The ground-state spin of V₆Cr₄ as a 10-site fragment of the face-centred cubic lattice

Sites 1, 3, 4, 7, 8, 9 are V⁴⁺ (s = 1/2); sites 2, 5, 6, 10 are Cr³⁺ (s = 3/2). H = Σ J Sᵢ·Sⱼ over 18 bonds (model values, cm⁻¹):
J = 20 on 1–3, 1–4, 7–8, 7–9
J = 12 on 2–5, 2–6, 5–10, 6–10
J = 10 on 1–2, 2–3, 2–4, 3–6, 4–6, 5–7, 5–8, 5–9, 8–10, 9–10
Without diagonalizing, which total spin from 0 to 9 has the least energy E(S)? M is the total Sᶻ.

Bounds are rounded outwards (lower ones down, upper ones up) unless marked “about”. Differences and the percentage come from the printed bounds.

Lieb–Mattis fails on the loop 1–2–3–1, with its 3 antiferromagnetic bonds. A best collinear state turns 2, 3, 4, 7, 10 down and frustrates 2–3, 2–4, 5–8, 5–9, for an energy −203 + 2×30 = −143 and |M| = 0.

S(A) sums the spins on the sites A, and a ⊗ b → c gives the sizes of two spins and of their sum. In a coupled state Sᵢ acts as gᵢS(A) (projection theorem), with g = 1 at first. Joining A to B adds the energy K times the product S(A)·S(B), where K = Σ J gᵢgⱼ over the bonds between them:
  Align S(2,10) to 3: g = 1/2.
  Align S(3,4) to 1: g = 1/2.
  Align S(8,9) to 1: g = 1/2.
  S₇ with S(8,9), 1/2 ⊗ 1 → 1/2: product (0.75 − 0.75 − 2)/2 = −1, K = 2×20×(1/2) = 20, energy −20; g scales by (0.75 − 1)/0.75 = −1/3 and 4/3.
  S₆ with S(7,8,9), 3/2 ⊗ 1/2 → 2: product (6 − 3.75 − 0.75)/2 = 0.75, K = 0, energy 0; g scales by (3.75 + 0.75)/6 = 3/4 and 1/4.
  S₁ with S(3,4), 1/2 ⊗ 1 → 1/2: product (0.75 − 0.75 − 2)/2 = −1, K = 2×20×(1/2) = 20, energy −20; g scales by (0.75 − 1)/0.75 = −1/3 and 4/3.
  S(1,3,4) with S(6,7,8,9), 1/2 ⊗ 2 → 3/2: product (3.75 − 0.75 − 6)/2 = −1.5, K = 2×10×(2/3)×(3/4) = 10, energy −15; g scales by (0.75 − 1.5)/3.75 = −1/5 and 6/5.
  S(1,3,4,6,7,8,9) with S(2,10), 3/2 ⊗ 3 → 3/2: product (3.75 − 3.75 − 12)/2 = −6, K = 10×(1/15)×(1/2) + 2×10×(−2/15)×(1/2) + 2×12×(1/2)×(9/10) + 2×10×(1/5)×(1/2) = 11.8, energy −70.8; g scales by (3.75 − 6)/3.75 = −3/5 and 8/5.
  S(1,2,3,4,6…10) with S₅, 3/2 ⊗ 3/2 → 0: product (0 − 3.75 − 3.75)/2 = −3.75, K = 2×12×(4/5) + 10×(3/50) + 2×10×(−3/25) = 17.4, energy −65.25.
So min E ≤ −2×20 − 15 − 70.8 − 65.25 = −191.05, with S = 0. A matrix-product state certifies E(0) ≤ −196.48. Any sector with a lower bound above that is out.

Split H − 45M into solvable pieces, whose minima add up to a lower bound. M′ is a piece's own M:
  9 S₁·S₃ − 9M′ is least at 1/2 ⊗ 1/2 → 0: 9×(−0.75) − 9×0 = −6.75; likewise S₁·S₄, S₇·S₈ and S₇·S₉
  2 S₆·S₁₀ − 4M′ is least at 3/2 ⊗ 3/2 → 1: 2×(−2.75) − 4×1 = −9.5
  8 S₁·S(3,4) − 12M′ is least at 1/2 ⊗ 1 → 1/2: 8×(−1) − 12×(1/2) = −14; likewise S₇·S(8,9)
  4 S₂·S(1,5) − 6M′ is least at 3/2 ⊗ 2 → 1/2: 4×(−4.5) − 6×(1/2) = −21; likewise S₅·S(2,7)
  S₂·S(3,5) − 1.5M′ is least at 3/2 ⊗ 2 → 1/2: −4.5 − 1.5×(1/2) = −5.25; likewise S₂·S(4,5), S₅·S(2,8) and S₅·S(2,9)
  S₆·S(3,10) − 2.5M′ is least at 3/2 ⊗ 2 → 3/2: −3 − 2.5×(3/2) = −6.75; likewise S₆·S(4,10), S₁₀·S(6,8) and S₁₀·S(6,9)
  3 S₆·S(3,4,10) − 6.5M′ is least at 3/2 ⊗ 5/2 → 2: 3×(−3.25) − 6.5×2 = −22.75; likewise S₁₀·S(6,8,9)
  1.5 S(1,2,3)² − 4.5M′ is least at spin 1/2: 1.5×0.75 − 4.5×(1/2) = −1.125; likewise S(1,2,4)², S(5,7,8)² and S(5,7,9)²
  3 S(2,3,6)² − 9M′ is least at spin 1/2: 3×0.75 − 9×(1/2) = −2.25; likewise S(2,4,6)², S(5,8,10)² and S(5,9,10)²
Bonds in several pieces get their full J: 4 + 2×3 = 10 on 1–2; 9 + 8 + 3 = 20 on 1–3; 6 + 3 + 1 = 10 on 2–3, 3–6; 2×4 + 4×1 = 12 on 2–5; 2×6 = 12 on 2–6; 2×3 + 2 + 4×1 = 12 on 6–10 (and bonds equivalent by symmetry). The pieces' fields total 12 + 2×9 + 6 + 2×4.5 = 45 on 1, 7; 2×9 + 2×6 + 2×4.5 + 4×1.5 = 45 on 2, 5; 12 + 2×9 + 6.5 + 4.5 + 2.5 + 1.5 = 45 on 3, 4, 8, 9; 2×9 + 2×6.5 + 4 + 4×2.5 = 45 on 6, 10. Subtract the squares' s(s+1) terms, 130.5. The sum is −4×6.75 − 9.5 − 2×14 − 2×21 − 4×5.25 − 4×6.75 − 2×22.75 − 4×1.125 − 4×2.25 − 130.5 = −344, so at M = S, E(S) ≥ −344 + 45S. That reaches −196.48 at S ≈ 3.28, and excludes S ≥ 4.

A moment bound minimizes ⟨H⟩ requiring only ⟨O†O⟩ ≥ 0 for spin polynomials O of a given degree (at degree 3, scalars and vectors on connected sites), and that S² acts as S(S+1) in the moments used. Optimality adds two facts about a sector's lowest state: ⟨[H, Sᵢ·Sⱼ×Sₖ]⟩ = 0, and ⟨[O, [H, O]]⟩ ≥ 0 for O = Σ c Sᵢ·Sⱼ. Certified bounds on E(S) (costs are for S = 0), with a dash where one wasn't run:
S | multiplets | degree 1 (17 moments, <0.1 s) ≥ | degree 2 (225, 0.2 s) ≥ | + optimality (225, 0.4 s) ≥ | + degree 3 (1022, 3 s) ≥ | trial ≤
0 | 166 | −275.13 | −198.09 | −197.80 | −196.50 | −196.48
1 | 438 | −269.96 | −192.85 | −192.54 | −191.75 | −191.60
2 | 564 | −258.42 | −177.19 | – | – | –
3 | 532 | −237.84 | −151.16 | – | – | –
The spins not listed are already excluded.

Degree 1 removes none; degree 2 removes S = 1, 2 and 3. E(0) is enclosed to 0.02 cm⁻¹ (0.010% of 196.48). So the ground state has S = 0, as the collinear state suggests. The lowest level of another spin lies between −191.75 + 196.48 = 4.73 and −191.6 + 196.5 = 4.9 cm⁻¹ higher. In H − hM, no higher spin crosses before h = 4.73 cm⁻¹, about 5.1 T at g = 2 (0.9337 cm⁻¹ per tesla).

Uncertified, symmetrized ⟨Sᵢ·Sⱼ⟩ at S = 0 in the last relaxation (trial state in brackets), for one bond of each symmetry class: −0.53 (−0.53) on 1–2, −0.47 (−0.47) on 1–3, 0.49 (0.49) on 2–3, −3.13 (−3.13) on 2–5, −2.71 (−2.71) on 2–6, −0.83 (−0.83) on 3–6, −2.72 (−2.72) on 6–10.